Ground state of 10 particles with the Yukawa repulsion exp(−r)/r in a 2D harmonic trap

10 identical classical particles move in 2 dimensions, each with the energy U = ρ²/2 at distance ρ from the centre. Each of the 45 pairs adds v = exp(−r)/r, with r the straight-line distance. Enclose the lowest energy E₀ over all configurations.

Bounds are rounded outwards (lower ones down, upper ones up). Gaps come from the printed bounds.

The tangent in r² at r = 1.71 gives v ≥ 0.24908 − 0.049013r² (rounded outwards). As Σ_pairs r² ≤ 10 Σρ², each particle is left with U − 0.49013ρ² ≥ 0, and E₀ ≥ 11.20. A regular 10-gon at ρ = 1.3 has the distances 0.803, 1.528, 2.103, 2.473, 2.6. Unrounded, they give v = 0.557, 0.142, 0.0580, 0.0341, 0.0286, with U = 0.845, so E₀ ≤ 16.51.

The best of 600 numerical descents (2 mirror lines), with its particles grouped by ρ, and with distances and energies from the unrounded positions:
particles | ρ | azimuths φ (°) | nearest r | ΣU | Σv within
2 | 0.445 | 90 270 | 0.889 | 0.1977 | 0.4621
8 | 1.25 to 1.49 | 0 44 90 136 180 224 270 316 | 1.02 to 1.05 | 7.8432 | 3.4351
Pairs between rows add 3.0907. The total, verified and rounded up, gives E₀ ≤ 15.0288.

Let K(x, x′) = Σ_m K_m(ρ, ρ′) cos m(φ − φ′). If each K_m is a positive semidefinite form in a few functions of ρ, then Σ_ij K, with i = j included, is a sum of squares. Subtracting it and sharing the one-body terms among the pairs gives E₀ ≥ 45 min [v − 2K(x, x′) + W(x) + W(x′)] with W = [U − K(x, x)]/9. With functions adapted to the trial configuration above, a semidefinite program picks K at sampled positions, and the minimum is then bounded rigorously on small cells, and far out by the growth of U. Its dual, the relaxed optimum, is a pair distribution that no configuration need have. The table gives its (uncertified) particle count and mean ρ in zones cut midway between the rows above. Gaps are relative to 10a|v′(a)| = 7.14, with a = 1.02 the median nearest distance.
functions for m = 0, 1, … | relaxed optimum | lower bound | gap | seconds
3 1 1 | 3.21 at 0.67, 6.79 at 1.27 | 12.51 | 35% | 6.6
3 2 1 1 1 | 2.62 at 0.8, 7.38 at 1.28 | 13.93 | 15% | 7.3
5 3 2 2 2 1 1 | 1.93 at 0.44, 8.07 at 1.37 | 14.872 | 2.2% | 5.2
6 4 4 3 3 3 2 2 1 1 1 | 2.53 at 0.53, 7.47 at 1.43 | 14.9972 | 0.44% | 9.8
8 6 6 5 5 4 4 3 3 3 2 2 2 1 1 | 2.45 at 0.52, 7.55 at 1.43 | 15.0037 | 0.35% | 10

A harmonic costs nothing on a thin ring where its own sum vanishes. On the trial's largest row, the unrounded angles give Σ_ij cos m(φ − φ′) = 0, 0.01, 0, 5×10⁻⁵, 0, 0.13, 0, 63.54, 0, 0.36, 0, 0.004, 0, 0.7 for m = 1 to 14. Of the best kernel's gap of 0.0251 (with shares from unrounded values), 40% is the trial's Σ_ij K, led by m = 0 (21%) and m = 4 (15%). Passing from sampled positions to whole cells loses 31%, and the rest is pairs above the minimum.

The number n of particles with ρ < 0.875 is 2 in the trial and 2.45 in the best kernel's relaxed optimum. Once n is fixed, pairs with two, one or no particles there can have separate minima. For n = 2 a new kernel gives 1 × 0.3125439 + 16 × 0.3317132 + 28 × 0.3358695 ≥ 15.0243. One more kernel is made for n = 0 to 1 together and one for n = 3 to 10 together (35 s in all), and each n takes the best bound from any kernel, the earlier ones included:
n | E, at least
0 | 15.2802
1 | 15.1062
2 | 15.0243
3 | 15.0210
4 | 15.0898
5 to 10 | 15.1684
Bounds above 15.0288 rule out all but n = 2 and 3 for a ground state. In all, 15.0210 ≤ E₀ ≤ 15.0288, a gap of 0.11% against the tangent's 54%.